The one-dimensional soft-Coulomb model of H₃⁺

Two electrons on a continuous line repel by w(r) = 1/√(r² + 0.25), in atomic units. Fixed nuclei of charges 1, 1 and 1 at x = −4, 0 and 4 attract each with v(x) = −1/√((x + 4)² + 0.25) − 1/√(x² + 0.25) − 1/√((x − 4)² + 0.25). E is the lowest singlet, and E′ the lowest triplet. Nuclear repulsion is not included.

Bounds, including those on v, orbital energies and Onsager's cost, are rounded outwards (lower ones down, upper ones up). Gaps come from the printed numbers.

Cutting the line at ±10 with Neumann conditions can only lower E, and v ≥ −0.338 outside. With one or two electrons out there, their repulsion dropped and the rest bounded as below, the energy is at least −1.701 − 0.338 = −2.039 or −2 × 0.338 = −0.676. So a lower bound for |x| < 10 holds on the whole line, up to −2.039.

At the nuclei, v(0) = −1/√16.25 − 2 − 1/√16.25 = −2.496 and v(4) = −1/√64.25 − 1/√16.25 − 2 = −2.373. Inside the cuts, orbitals 1 to 5 have energies of at least −1.701, −1.567, −1.549, −0.902, −0.698. Dropping w gives E ≥ −2 × 1.701 = −3.402.

Onsager: w is positive definite, so the two electrons with countercharges 0.4, 0.5 and 0.4 at −4, 0 and 4 have energy ≥ 0, self-terms included. In place of their repulsion, v becomes −0.6/√((x + 4)² + 0.25) − 0.5/√(x² + 0.25) − 0.6/√((x − 4)² + 0.25), at a cost of ½(2 + 0.4² + 0.5² + 0.4²)w(0) + 0.4w(4) + 0.16w(8) ≤ 2.690. The new levels inside the cuts give E ≥ −2 × 0.882 − 2.690 = −4.454, worse than dropping w.

A preliminary trial state gives E ≤ −3.03. Bazley's inequality w ≥ P[P(w + c)⁻¹P]⁻¹P − c holds for any projection P and shift c > 0. If P keeps the orbital products with energy under the cutoff −3.03 + c, all others stay at or above −3.03, and a finite matrix gives the bound. For the orbitals (1,1) alone, ⟨w⟩ ≈ 1.062 would become 1/0.6354 − 0.7 ≈ 0.874 at c = 0.7. The cutoff −2.33 keeps ten singlets and gives −3.037. The final trial state's main configurations in the first eight orbitals have these uncertified weights.
orbitals | energy | in that matrix's lowest state | in the final trial state
(1,3) | −1.701 − 1.549 = −3.250 | 0.5564 | 0.5562
(2,2) | −2 × 1.567 = −3.134 | 0.2622 | 0.2636
(1,1) | −2 × 1.701 = −3.402 | 0.1212 | 0.1193
(3,3) | −2 × 1.549 = −3.098 | 0.0583 | 0.0587
(1,5) | −1.701 − 0.698 = −2.399 | 0.0013 | 0.0014
(2,4) | −1.567 − 0.902 = −2.469 | 0.0006 | 0.0006
all others | – | under 0.0005 | 0.0002

Rayleigh–Ritz with walls at ±10 gives upper bounds, and gaps are relative to w's effect, 0.366.
c | cutoff | Neumann states | lower | upper | gap | time
0.7 | −2.33 | 10 | −3.03623 | −3.03565 | 0.16% | 30 ms
1.5 | −1.53 | 29 | −3.036077 | −3.036000 | 0.021% | 30 ms
3 | −0.03 | 78 | −3.036062 | −3.036049 | 0.0036% | 40 ms
At the fixed cutoff −1.53, c = 0.075 gives −3.036271, c = 0.75 gives −3.036118, c = 1.5 gives −3.036077 and c = 1.65 gives only the omitted states' −1.53 − 1.65 = −3.18. Altogether −3.036062 ≤ E ≤ −3.036049.

The same method encloses the other state.
state | bound without w (inside the cuts) | main orbitals and weight | lower | upper | minus E
lowest triplet | −3.268 | (1,2), 71% | −3.035044 | −3.035027 | [0.001005, 0.001035]

Moving the three nuclei gives:
spacings | nuclear repulsion | that plus E | E′ − E
3, 3 | 2w(3) + w(6) = 0.8237 | [−2.52184, −2.52182] | [0.00971, 0.00973]
3.5, 3.5 | 2w(3.5) + w(7) = 0.7082 | [−2.45663, −2.45662] | [0.00322, 0.00324]
4, 4 | 2w(4) + w(8) = 0.6208955 | [−2.415167, −2.415153] | [0.001005, 0.001035]
4.5, 4.5 | 2w(4.5) + w(9) = 0.5527 | [−2.38992, −2.38991] | [0.00029, 0.00032]
5.5, 5.5 | 2w(5.5) + w(11) = 0.4530 | [−2.36636, −2.36635] | [0.00001, 0.00003]
The total rises at each step outwards.